Lower bounds from smaller clusters, for α K⁻ K⁻ μ⁻

Four point charges move in continuous three-dimensional space, with H = Σ pᵢ²/2mᵢ + Σᵢ<ⱼ qᵢqⱼ/rᵢⱼ and ħ = 1. Particles 1 to 4 are α, K⁻, K⁻, μ⁻, with charges +2, −1, −1, −1 and masses 35.28, 4.672, 4.672, 1 in muon masses, so that energies are in muonic hartree. Only Coulomb forces act, and nothing decays. E is the bottom of the spectrum, at zero total momentum, with identical particles symmetric in space. Labels such as 12 name groups of particles. Bound E by splitting H.

Bounds are rounded outwards (lower ones down, upper ones up). Gaps, and percentages of them, come from the printed numbers.

If H is split into pieces, E is at least the sum of their ground energies. An attraction −g/r with kinetic energy νk²/2, where the momentum k is conjugate to the separation, has the ground energy −g²/(2ν). An isolated pair has ν = 1/mᵢ + 1/mⱼ:
attracting pairs | g | ν | energy alone
12, 13 | 2 | 1/35.28 + 1/4.672 | −8.251
14 | 2 | 1/35.28 + 1 | −1.945

Drop the repulsions (23, 24, 34) and divide each particle's kinetic energy equally among its attractions. Rounded down, the pairs get ν₁₂ = ν₁₃ = 0.2234; ν₁₄ = 1.009, so E ≥ −½[2 × 4/0.2234 + 4/1.009] ≥ −19.888. Better, particle 1 gives 0.5 to 12 and 0.5 to 13. Then ν₁₂ = ν₁₃ = 0.2282; ν₁₄ = 1, and E ≥ −½[2 × 4/0.2282 + 4/1] ≥ −19.529.

At zero total momentum p₁ can be eliminated, and any combination Σcₙpₙ with cⱼ − cᵢ = 1 (and c₁ = 0) is conjugate to the separation of i and j. A semidefinite program picks
k₁₂ = p₂ + 0.059p₃ + 0.091p₄, ν₁₂ = 0.241
k₁₃ = 0.059p₂ + p₃ + 0.091p₄, ν₁₃ = 0.241
k₁₄ = 0.005p₂ + 0.005p₃ + p₄, ν₁₄ = 1.023
To three decimals, Σνk² is 0.242p₂² + 0.242p₃² + 1.027p₄² + 0.057p₂·p₃ + 0.057p₂·p₄ + 0.057p₃·p₄, and twice the kinetic energy is 0.242p₂² + 0.242p₃² + 1.028p₄² + 0.057p₂·p₃ + 0.057p₂·p₄ + 0.057p₃·p₄. Unrounded, the latter minus the former is positive semidefinite. So E ≥ −½[2 × 4/0.241 + 4/1.023] ≥ −18.553.

A triple can also keep part of a repulsion. Each takes a positive part of the kinetic form, which fixes its three ν (rounded here, with their shares of the isolated values; the rest of each is spent in triples that lack that pair). Its energy is at least inf (hφ)/φ for its Hamiltonian h and any φ > 0 (Barta). Here log φ is a polynomial of 255 terms in compactified distances, and Bernstein expansions verify the infimum. With optimized shares:
123: potential −1.72/r₁₂ − 1.72/r₁₃ + 1/r₂₃, with ν₁₂ = 0.2025 (84%), ν₁₃ = 0.2025 (84%), ν₂₃ = 0.3450 (81%). Its pair 12 alone would have −7.305, and the triple is above −10.0238.
124 (and likewise 134): potential −0.28/r₁₂ − 1/r₁₄ + 1/r₂₄, with ν₁₂ = 0.03991 (16%), ν₁₄ = 0.51219 (50%), ν₂₄ = 0.49853 (41%). Its pair 12 alone would have −0.9822, and the triple is above −1.0094.
So E ≥ −10.0238 − 2 × 1.0094 ≥ −12.043.

From above, the separately calculated fragments 123 + 4 give E ≤ −11.928, which 200 correlated Gaussians don't improve. Relative to that energy:
pieces | E ≥ | gap | seconds
pairs, equal shares | −19.888 | 67% | –
pairs, tuned shares | −19.529 | 64% | –
pairs, mixed momenta | −18.553 | 56% | 0.03
triples | −12.043 | 0.96% | 65
Thus −12.043 ≤ E ≤ −11.928, from the row for triples. Triples close 98% of the gap that pairs leave.

The rest is uncertified. The triples' own trial energies add up to −11.964, so up to about 69% of their gap comes from bounding them, and the rest from the splitting. With the repulsions dropped, the best triples would give about −18.5. The last column is the loss, relative to |E|, of the best splitting without that triple and its copies.
triple | loss without it
123 | 39%
124 (×2) | 16%